Is there a gap in a qubit chain with the moves 010 ↔ 100 and 011 ↔ 101 ↔ 110?

Each site of an infinite chain has the states |0⟩, |1⟩, and H = Σhᵢ, where hᵢ acts on 3 consecutive sites as P₁ + P₂ + 2P₃, with orthogonal projectors on
P₁: 3|010⟩ − 2|100⟩
P₂: 2|011⟩ + 3|101⟩ − |110⟩
P₃: |001⟩
Bound Δ, the infimum of the positive spectrum over all finite defects and domain walls between zero-energy states.

All bounds are rounded outwards (lower ones down, upper ones up). The percentage width comes from the printed bounds, as does the percentage after “at least”, which is rounded down.

The moves conserve the count N(1). Up to period 3, the repeating patterns on which no term acts are 0 and 1.

Upper bounds. H maps a finite defect in such patterns only to other shapes and positions of it, and any positive level among these is at least Δ (z is the Bloch phase per step, tried at ±1). A search of hundreds of defects for low levels gave these examples:
- …000 1 000… only hops, in steps of 1. On it 13H = 39 − 6z − 6z⁻¹. At z = 1 this is 27/13.
- …111 0 111… only hops, in steps of 1. On it 14H = 14 + 3z + 3z⁻¹ − 2z² − 2z⁻². At z = −1 this is 2/7.
- …111 000… reaches more than 1000 shapes. Keeping 3, 10, 40, 200, 1000 of them, always adding the narrowest neighbour (widths up to 3, 5, 7, 9, 11), and minimizing ⟨H²⟩/⟨H⟩, which ignores zero modes, gives Δ ≤ 0.430, 0.0858, 0.0814, 0.0813, 0.0813.

On 4 sites, h₁+h₂ splits the strings on which it acts into connected classes:
0001: 2
0010 0100 1000: [[35,−6,0], [−6,13,−6], [0,−6,4]]/13, characteristic polynomial 169x³ − 676x² + 575x − 32, eigenvalues 0.0598, 1.12, 2.82
0011 0101 0110 1001 1010 1100: [[416,78,−26,0,0,0], [78,243,−39,−84,0,0], [−26,−39,65,0,78,−26], [0,−84,0,420,0,0], [0,0,78,0,243,−123], [0,0,−26,0,−123,69]]/182, eigenvalues 0.00416, 0.205, 1.05, 1.82, …
0111 1011 1101 1110: [[4,6,−2,0], [6,13,3,−2], [−2,3,10,−3], [0,−2,−3,1]]/14, eigenvalues 0 (×2), 11/14, 17/14

On 5 sites, h₁+h₂+h₃ has these classes:
00001: 2
00010 00100 01000 10000: [[35,−6,0,0], [−6,39,−6,0], [0,−6,13,−6], [0,0,−6,4]]/13, characteristic polynomial 169x⁴ − 1183x³ + 2567x² − 1721x + 96, eigenvalues 0.0612, 1.13, 2.41, 3.39
the 10 strings connected to 00011: eigenvalues 0.0684, 0.284, 1.59, 2, …
the 10 strings connected to 00111: eigenvalues 0.00550, 0.0848, 0.781, 1.10, …
01111 10111 11011 11101 11110: [[4,6,−2,0,0], [6,13,3,−2,0], [−2,3,14,3,−2], [0,−2,3,10,−3], [0,0,−2,−3,1]]/14, characteristic polynomial x²(7x − 8)(98x² − 182x + 75), eigenvalues 0 (×2), (13 − √19)/14, 8/7, (13 + √19)/14

Lower bounds. Let εₘ be the least nonzero level of m consecutive terms with open ends. Terms more than 2 apart commute, so their products are ≥ 0, and ‖h‖ ≤ 2. Squaring the block and adding its translates, as Knabe did, then gives Δ ≥ (mεₘ − 2² × 2)/(m − 2), which no length below makes positive. More flexibly, a semidefinite program makes Σᵢⱼhᵢhⱼ/(m − |i − j|) − γΣhᵢ/m + Y⊗1 − 1⊗Y ≥ 0 on the block, where Y acts on the excited states of m − 1 terms, within each class of strings that they connect. Over all translates Y cancels and only distant products are missing, so H² ≥ γH and Δ ≥ γ.
m | largest matrix | εₘ ≥ | in the class of | unknowns in Y | γ | seconds
3 | 10 | 0.00549 | 00111 | 31 | fails (≈ −0.17) | 0.03
4 | 20 | 0.00284 | 001111 | 127 | 0.0580 | 0.09
5 | 35 | 0.00106 | 0011111 | 476 | 0.0732 | 0.3
6 | 70 | 0.000351 | 00111111 | 1759 | 0.0768 | 3
7 | 126 | 0.000112 | 001111111 | 6539 | 0.0788 | 57
8 | 252 | 0.00003 | 0011111111 | – | not run | 0.1

What mattered at m = 6. Each version of that inequality is limited by a worst block state (uncertified), whose products at distance 0, 1, … add up to about the best γ, in units of its energy. With Y = 0 it has 1, 2, 5, 19, 33, 40% of its energy on successive terms, whereas Y forces equal shares.
version | % of its energy in the leading parts of h | products by distance | γ
Y = 0 | P₂: 54, P₁: 45, P₃: 1 | 1.008, −0.858, −0.380, 0.012, 0.002, 0.0002 | none
no products beyond distance 2 | P₁: 76, P₂: 14, P₃: 10 | 1.1044, −1.1252, 0.0429 | 0.0220
full | P₁: 79, P₂: 11, P₃: 10 | 1.1005, −1.1540, 0.0904, 0.0364, 0.0032, 0.0004 | 0.0768

So 0.0788 ≤ Δ ≤ 0.0813, a width of 3.1% of the upper bound. The level ε₈ ≤ 0.00004, with ≈0, <1, 1, 3, 8, 32, 45, 11% of its energy on successive terms, lies at least 99% below Δ: the ends put it inside the bulk gap.